A one-dimensional mixture of three Bose gases with contact repulsion

Spinless particles fill an infinite line, with ħ = 1, total density 1 and pair potentials λc δ(x − x′). We bound the ground-state energy per particle, E, at λ = 0.02, 0.2, 0.5 and 10.

Species | Density | Mass | c with A | c with B | c with C
A (boson) | 0.3 | 1 | 4 | 3 | 1
B (boson) | 0.1 | 0.5 | 3 | 8 | 1
C (boson) | 0.6 | 1 | 1 | 1 | 6

Bounds on E and e(γ) are rounded outwards (lower ones down, upper ones up). Gaps come from the printed numbers.

A Lieb–Liniger gas of density n, inverse mass μ and coupling g has the energy density μn³e(γ)/2, with γ = g/(μn). Here e rises from γ at weak coupling to π²/3, and is enclosed from its integral equation, at the unrounded γ. The lowest state of any symmetry is bosonic, so this is a lower bound for any set of species that share μ and g. Split H into such pieces, where the μ's of those that hold a species add to at most its 1/mass, and the g's of those that hold a pair to at most its λc. The pieces' energies add to a lower bound.

λ | Piece | n | μ | g | γ | e(γ) ≥ | Energy
0.02 | ABC | 1 | 0.23 | 0.02 | 0.0870 | 0.076563 | 0.008805
0.02 | AB | 0.4 | 0.54 | 0.04 | 0.185 | 0.15357 | 0.002654
0.02 | A | 0.3 | 0.23 | 0.02 | 0.290 | 0.22903 | 0.000711
0.02 | B | 0.1 | 1.23 | 0.1 | 0.813 | 0.54402 | 0.000335
0.02 | C | 0.6 | 0.77 | 0.1 | 0.216 | 0.17673 | 0.014697
So E ≥ 0.02720.
0.2 | ABC | 1 | 0.26 | 0.2 | 0.769 | 0.5206 | 0.06768
0.2 | AB | 0.4 | 0.56 | 0.4 | 1.79 | 0.9733 | 0.01744
0.2 | A | 0.3 | 0.18 | 0.2 | 3.70 | 1.521 | 0.00370
0.2 | B | 0.1 | 1.18 | 1 | 8.47 | 2.189 | 0.00129
0.2 | C | 0.6 | 0.74 | 1 | 2.25 | 1.134 | 0.09063
So E ≥ 0.1807.
0.5 | ABC | 1 | 0.3 | 0.5 | 1.67 | 0.92835 | 0.1393
0.5 | AB | 0.4 | 0.58 | 1 | 4.31 | 1.6460 | 0.0305
0.5 | A | 0.3 | 0.12 | 0.5 | 13.9 | 2.5264 | 0.0041
0.5 | B | 0.1 | 1.12 | 2.5 | 22.3 | 2.7750 | 0.0016
0.5 | C | 0.6 | 0.7 | 2.5 | 5.95 | 1.9120 | 0.1445
So E ≥ 0.320.
10 | ABC | 1 | 1 | 10 | 10.0 | 2.310 | 1.155
10 | B | 0.1 | 1 | 70 | 700 | 3.271 | 0.002
So E ≥ 1.15. Unused coupling: AA 30, AB 20, CC 50.

From above, a group of species shares one Lieb–Liniger wavefunction, with μ averaged over its particles and g over its pairs. Groups that overlap are independent, and add the mean field λc n n′ for each two of their species.

λ | Group | n | μ | g | γ | e(γ) ≤ | Energy
0.02 | A | 0.3 | 1 | 0.08 | 0.267 | 0.21282 | 0.002873
0.02 | B | 0.1 | 2 | 0.16 | 0.800 | 0.53715 | 0.000537
0.02 | C | 0.6 | 1 | 0.12 | 0.200 | 0.16463 | 0.017780
Mean field adds 0.006600, so E ≤ 0.02779.
0.2 | AB | 0.4 | 1.25 | 0.775 | 1.55 | 0.88261 | 0.03530
0.2 | C | 0.6 | 1 | 1.2 | 2.00 | 1.0504 | 0.11344
Mean field adds 0.04800, so E ≤ 0.1968.
0.5 | AB | 0.4 | 1.25 | 31/16 | 3.88 | 1.559 | 0.0624
0.5 | C | 0.6 | 1 | 3 | 5.00 | 1.769 | 0.1911
Mean field adds 0.1200, so E ≤ 0.374.
10 | ABC | 1 | 1.1 | 32.6 | 29.6 | 2.889 | 1.589
So E ≤ 1.59.

Method | λ = 0.02 | λ = 0.2 | λ = 0.5 | λ = 10
E ≥, pieces of one species (0.02 s per λ) | 0.02118 | 0.1325 | 0.220 | 0.38
E ≥, pieces of up to two species (0.05 s) | 0.02714 | 0.1788 | 0.311 | 0.87
E ≥, pieces of up to three species (0.06 s) | 0.02720 | 0.1807 | 0.320 | 1.15
E ≤, all independent | 0.02779 | 0.1987 | 0.386 | 3.69
E ≤, one group | 0.02936 | 0.2319 | 0.471 | 1.59
E ≤, all apart | 0.04811 | 0.3498 | 0.660 | 1.65
E ≤, best grouping | 0.02779 | 0.1968 | 0.374 | 1.59
best gap/upper bound | 2.1% | 8.2% | 14% | 28%